Order of two Bloch levels at Γ in a hexagonal lattice with space group P6/m

A particle in the infinite continuum has H = −∇² + V, with

V = −0.4 C₁ + 0.2 C₂ + 0.1 C₃
C₁ = cos z
C₂ = [cos x + cos y + cos(x − y)] cos 2z
C₃ = cos(3x − y) + cos(2x − 3y) + cos(x + 2y)

The coordinates are the phases bᵢ·r of the cell's reciprocal basis, so ∇² = ∂x² + ∂x∂y + ∂y² + 0.5∂z², with energies in units of ħ²b₁²/2m. Reciprocal vectors G = (h, j, l) have integer entries, and |G|² = h² + hj + j² + 0.5l².

At Bloch vector k = (0, 0, 0), sector A is even under (x, y, z) → (−x, −y, z) and (−x + y, −x, −z). Sector B is even under (−x, −y, z), and odd under (−x + y, −x, −z). Bound their lowest levels, E_A and E_B, and Δ = E_B − E_A.

Bounds are rounded outwards (lower ones down, upper ones up). Percentages, and bounds on Δ for this V, come from the printed numbers.

Term by term V ≥ −(0.4×1 + 0.2×3 + 0.1×3) = −1.3, and subdividing the cell proves V ≥ v = −0.851.

Sector A has symmetrized waves of kinetic energy 0, 0.5, 1, …, of which eight are needed.

function | kinetic energy t | mean square
f₁ = 1 | 0 | 1
f₂ = cos z | 0.5 | 1/2
f₃ = [cos x + cos y + cos(x − y)] cos z | 1.5 | 3/4
f₄ = cos 2z | 2 | 1/2
f₅ = [cos x + cos y + cos(x − y)] cos 2z | 3 | 3/4
f₆ = [cos x + cos y + cos(x − y)] cos 3z | 5.5 | 3/4
f₇ = cos(3x − y) + cos(2x − 3y) + cos(x + 2y) | 7 | 3/2
f₈ = [cos(3x − y) + cos(2x − 3y) + cos(x + 2y)] cos z | 7.5 | 3/4

C₁f₁ = f₂
C₂f₁ = f₅
C₃f₁ = f₇
Vf₁ = −0.4 f₂ + 0.2 f₅ + 0.1 f₇
C₁f₂ = (1/2) f₁ + (1/2) f₄
C₂f₂ = (1/2) f₃ + (1/2) f₆
C₃f₂ = f₈
Vf₂ = −0.2 f₁ + 0.1 f₃ − 0.2 f₄ + 0.1 f₆ + 0.1 f₈

So f₁ has energy θ = 0, and squared couplings (after normalization) w₂ = 0.4²/2 = 0.08, w₅ = 0.2²×(3/4) = 0.03 and w₇ = 0.1²×(3/2) = 0.015. Orthogonal to f₁ and f₂, H ≥ t + v ≥ 1 − 0.851 = 0.149. So E = −0.15 is a lower bound if the Schur complement of H − E on f₁ and f₂ is nonnegative. Each other function lowers that by at most the product of its couplings over t + v − E, which leaves [[a, b], [b, c]], with
a = 0.15 − 0.03/2.299 − 0.015/6.299 ≥ 0.1345
c = 0.325 − 0.0075/0.799 − 0.02/1.299 − 0.0075/4.799 − 0.0075/6.799 ≥ 0.2975
b = −0.2
As a > 0 and ac ≥ b², E_A ≥ −0.15. From above, f₁ + u f₂ has energy (−0.4 u + 0.25 u²)/(1 + 0.5 u²), and u = 0.64 gives E_A ≤ −0.127.

Sector B starts at t = 0.5, 1.5, 2, …, of which eight are needed.

function | t | mean square
g₁ = sin z | 0.5 | 1/2
g₂ = [cos x + cos y + cos(x − y)] sin z | 1.5 | 3/4
g₃ = sin 2z | 2 | 1/2
g₄ = sin 3z | 4.5 | 1/2
g₅ = [cos x + cos y + cos(x − y)] sin 3z | 5.5 | 3/4
g₆ = [cos(3x − y) + cos(2x − 3y) + cos(x + 2y)] sin z | 7.5 | 3/4
g₇ = [cos(3x − y) + cos(2x − 3y) + cos(x + 2y)] sin 2z | 9 | 3/4
g₈ = [cos x + cos y + cos(x − y)] sin 4z | 9 | 3/4

C₁g₁ = (1/2) g₃
C₂g₁ = −(1/2) g₂ + (1/2) g₅
C₃g₁ = g₆
Vg₁ = −0.1 g₂ − 0.2 g₃ + 0.1 g₅ + 0.1 g₆
C₁g₃ = (1/2) g₁ + (1/2) g₄
C₂g₃ = (1/2) g₈
C₃g₃ = g₇
Vg₃ = −0.2 g₁ − 0.2 g₄ + 0.1 g₇ + 0.1 g₈

Here θ = 0.5, and w₂ = 0.1²×(3/2) = 0.015, w₃ = 0.2² = 0.04, w₅ = 0.1²×(3/2) = 0.015 and w₆ = 0.1²×(3/2) = 0.015. Keeping g₁ and g₃, with E = 0.406 below 1.5 − 0.851:
a = 0.094 − 0.015/0.243 − 0.015/4.243 − 0.015/6.243 ≥ 0.0263
c = 1.594 − 0.04/3.243 − 0.03/7.743 ≥ 1.5777
b = −0.2
As a > 0 and ac ≥ b², E_B ≥ 0.406. From above, g₁ + u g₃ has energy (0.5 − 0.4 u + 2 u²)/(1 + u²), and u = 0.13 gives E_B ≤ 0.474.

So far 0.533 ≤ Δ ≤ 0.624, which already puts A lower. Now let P project on a sector's n functions of least kinetic energy, listed above or not. Ritz's upper bound ignores the rest. Schur's lower bound keeps the couplings to them, but lowers V to −0.851 among them. Aronszajn's lowers W = V + 0.851 ≥ 0 to WP(PWP)⁻¹PW, and also bounds the second level, which Temple's inequality needs.

sector | n | Ritz (upper) | Schur | Aronszajn | Temple | (upper − best lower)/splitting | time
A | 1 | 0.00 | −0.52 | −0.45 | −0.84 | 76% | 16 ms
A | 3 | −0.127 | −0.151 | −0.149 | −0.214 | 3.7% | 17 ms
A | 7 | −0.1408 | −0.1440 | −0.1440 | −0.1670 | 0.54% | 23 ms
A | 16 | −0.14322 | −0.14371 | −0.14370 | −0.14785 | 0.081% | 28 ms
A | 36 | −0.1436497 | −0.1436526 | −0.1436526 | −0.1437061 | 0.00049% | 39 ms
B | 1 | 0.50 | 0.38 | 0.39 | 0.08 | 18% | 16 ms
B | 3 | 0.4582 | 0.4509 | 0.4511 | 0.4203 | 1.2% | 10 ms
B | 7 | 0.4579 | 0.4512 | 0.4513 | 0.4223 | 1.1% | 21 ms
B | 18 | 0.452240 | 0.452219 | 0.452219 | 0.452008 | 0.0035% | 18 ms
B | 40 | 0.45222173 | 0.45222121 | 0.45222121 | 0.45221187 | 8.7×10⁻⁵% | 32 ms

Hence 0.59587091 ≤ Δ ≤ 0.59587433, and A is lower. Among all the levels at this k (uncertified), E_A is band 1 and E_B is band 2.

First-order perturbation theory gives Δ = 0.5. Second order gives 0 − 0.08/0.5 − 0.03/3 − 0.015/7 ≈ −0.17214 for A, which is provably too low, by about 4.8% of |Δ|. For B it gives 0.5 − 0.015/1 − 0.04/1.5 − 0.015/5 − 0.015/7 ≈ 0.45319, which is provably too high, by about 0.16% of |Δ|.

By Hellmann–Feynman, ⟨C⟩ is a level's slope in that term's amplitude. Every term has mean 0 in f₁ and g₁. The means in the converged states are uncertified, and the last column is proved.

term | mean in state A | in state B | Δ without the term
C₁ | 0.56 | 0.13 | [0.489, 0.490]
C₂ | −0.11 | −0.20 | [0.604, 0.605]
C₃ | −0.04 | −0.04 | [0.595, 0.596]